Handy–Bessis bounds for a symmetric top in the potential 8 cos θ − 5 cos²θ − 5 cos³θ, with M = 3 and K = −1

A symmetric top, whose axis is at an angle θ to a field, has H = J² + V with V = 8 cos θ − 5 cos²θ − 5 cos³θ. Energies are in units of the rotational constant B, and leave out the constant (A − B)K². The angular momentum is M = 3 about the field and K = −1 about the axis, and J is not truncated. Bound the lowest level of this sector, E₀.

Bounds, including derived ones, are rounded outwards (lower ones down, upper ones up). Widths and widening factors come from the printed numbers, and keep two significant digits.

Let z = cos θ, with a prime for d/dz. The lowest state has no node, so μₜ = ∫zᵗ Gψ dz, with G = (1 − z)² (1 + z), are the moments of a positive measure. For a test function Gh, (H − E)Gh = GR with
  R = (z² − 1)h″ + (8z + 2)h′ + (−5z³ − 5z² + 8z + 12 − E)h.
At E = E₀, ∫GRψ dz = 0. Taking h = zᵗ gives
  −5μₜ₊₃ − 5μₜ₊₂ + 8μₜ₊₁ + [(t + 3)(t + 4) − E]μₜ + 2tμₜ₋₁ − t(t − 1)μₜ₋₂ = 0
With μ₀ = 1, in terms of E, μ₁ and μ₂,
  μ₃ = 2.4 − 0.2E + 1.6μ₁ − μ₂
  μ₄ = −2 + 0.2E + 2.4μ₁ − 0.2Eμ₁ + 2.6μ₂
  μ₅ = 5.44 − 0.52E + 0.96μ₁ + 0.2Eμ₁ + 1.8μ₂ − 0.2Eμ₂
  μ₆ = 11.52 − 1.32E + 0.04E² + 15.12μ₁ − 0.84Eμ₁ − 4.84μ₂ + 0.4Eμ₂

Their Hankel matrix must be positive, also when weighted by 1 − z². For instance,
  μ₂μ₄ − μ₃² = −5.76 + 0.96E − 0.04E² − 7.68μ₁ + 0.64Eμ₁ + 2.8μ₂ − 0.2Eμ₂ − 2.56μ₁² + 5.6μ₁μ₂ − 0.2Eμ₁μ₂ + 1.6μ₂² ≥ 0
Where that fails, some h has R > 0, which the integral above forbids at E₀. At E = 8.7,
  h = −z³ + 100z² − 140z + 148
  h′ = −3z² + 200z − 140
  h″ = −6z + 200
  R = 5z⁶ − 495z⁵ + 192z⁴ + 726.7z³ + 264z² + 8z + 8.4
R is positive for −1 < z < 1, with minimum 5.2 at z ≈ −0.584. As h > 0 too, the local energy E + R/h exceeds E, and E₀ > 8.7 (Barta).
At E = 10,
  h = z − 0.6
  h′ = 1
  h″ = 0
  R = −5z⁴ − 2z³ + 11z² + 5.2z + 0.8
R is positive for −1 < z < 1, with minimum 0.20 at z ≈ −0.233. Here h changes sign at z ≈ 0.600. Kept only where h < 0, so that hR < 0, the test function is a trial state of energy below E, so E₀ < 10.
At E = 8.787,
  h = −z⁵ + z⁴ + 2.2z³ − 11z² + 17.8z − 17.89
  h′ = −5z⁴ + 4z³ + 6.6z² − 22z + 17.8
  h″ = −20z³ + 12z² + 13.2z − 22
  R = 5z⁸ − 24z⁶ − 11.213z⁵ + 20.813z⁴ + 13.5186z³ − 0.293z² − 0.7286z + 0.11943
R is positive for −1 < z < 1, with minimum 0.016 at z ≈ −0.498. Here h < 0, so the local energy E + R/h is below E, and E₀ < 8.787.
The table has the best bounds found as more moments are used, each with an exactly checked h. Diagonalization guides the search for E. The interval's width is relative to the first excitation energy in this sector, E₁ − E₀ ≈ 9.27.

moments up to | matrix size | E₀ | width | seconds
z⁴ | 3 | [5.4, 9.8] | 0.47 | 0.02
z⁶ | 4 | [8.73, 8.99] | 0.028 | 0.02
z⁸ | 5 | [8.7796, 8.7854] | 6.3×10⁻⁴ | 0.03
z¹⁰ | 6 | [8.78074, 8.78110] | 3.9×10⁻⁵ | 0.03
z¹² | 7 | [8.7809980, 8.7809992] | 1.3×10⁻⁷ | 0.04

With moments up to z⁶: leaving out the matrix weighted by 1 − z² widens the interval to [−171.5, 10.4], by a factor of 700.

Perturbation theory about the free top multiplies its lowest state by 1 + h₁ + h₂ + …, with
  h₁ = (−71z + 16z² + 12z³)/72
  h₂ = (−335251z + 3491984z² − 1652256z³ − 1038168z⁴ + 269280z⁵ + 95040z⁶)/8895744
Its partial sums, of the terms as rounded, compare with the best bounds on E₀ as follows.

order | energy term | sum | (sum − nearer bound)/(E₁ − E₀)
0 and 1 | 115/12 ≈ 9.58333 | 9.58333 | 0.087
2 | ≈ −0.86046 | 8.72287 | −0.0063
3 | ≈ 0.01839 | 8.74126 | −0.0043
4 | ≈ 0.04910 | 8.79036 | 0.0010
5 | ≈ −0.00487 | 8.78549 | 4.8×10⁻⁴
6 | ≈ −0.00631 | 8.77918 | −2.0×10⁻⁴

Let E* be the lowest level for M = 4. With test functions (1 − z)^(5/2) (1 + z)^(3/2) h,
  R = (z² − 1)h″ + (10z + 2)h′ + (−5z³ − 5z² + 8z + 20 − E)h
  −5μₜ₊₃ − 5μₜ₊₂ + 8μₜ₊₁ + [(t + 4)(t + 5) − E]μₜ + 2tμₜ₋₁ − t(t − 1)μₜ₋₂ = 0
  μ₃ = 4 − 0.2E + 1.6μ₁ − μ₂
  μ₄ = −3.6 + 0.2E + 4.4μ₁ − 0.2Eμ₁ + 2.6μ₂
  μ₅ = 9.6 − 0.52E − 1.04μ₁ + 0.2Eμ₁ + 4.2μ₂ − 0.2Eμ₂
At E = 17.41,
  h = −z³ + 300z² − 500z + 630
  h′ = −3z² + 600z − 500
  h″ = −6z + 600
  R = 5z⁶ − 1495z⁵ + 992z⁴ + 1711.41z³ + 221z² − 49z + 31.7
R is positive for −1 < z < 1, with minimum 5.8 at z ≈ −0.522. Also h > 0, so E* > 17.41.
At E = 17.7,
  h = −z³ − 300z² + 700z − 840
  h′ = −3z² − 600z + 700
  h″ = −6z − 600
  R = 5z⁶ + 1505z⁵ − 2008z⁴ − 1738.3z³ + 2504z² + 696z + 68
R is positive for −1 < z < 1, with minimum 23 at z ≈ −0.126. Here h < 0, so the local energy E + R/h is below E, and E* < 17.7.
Moments up to z¹² put E* in [17.46293057, 17.46293113], and E* − E₀ in [8.68193137, 8.68193313].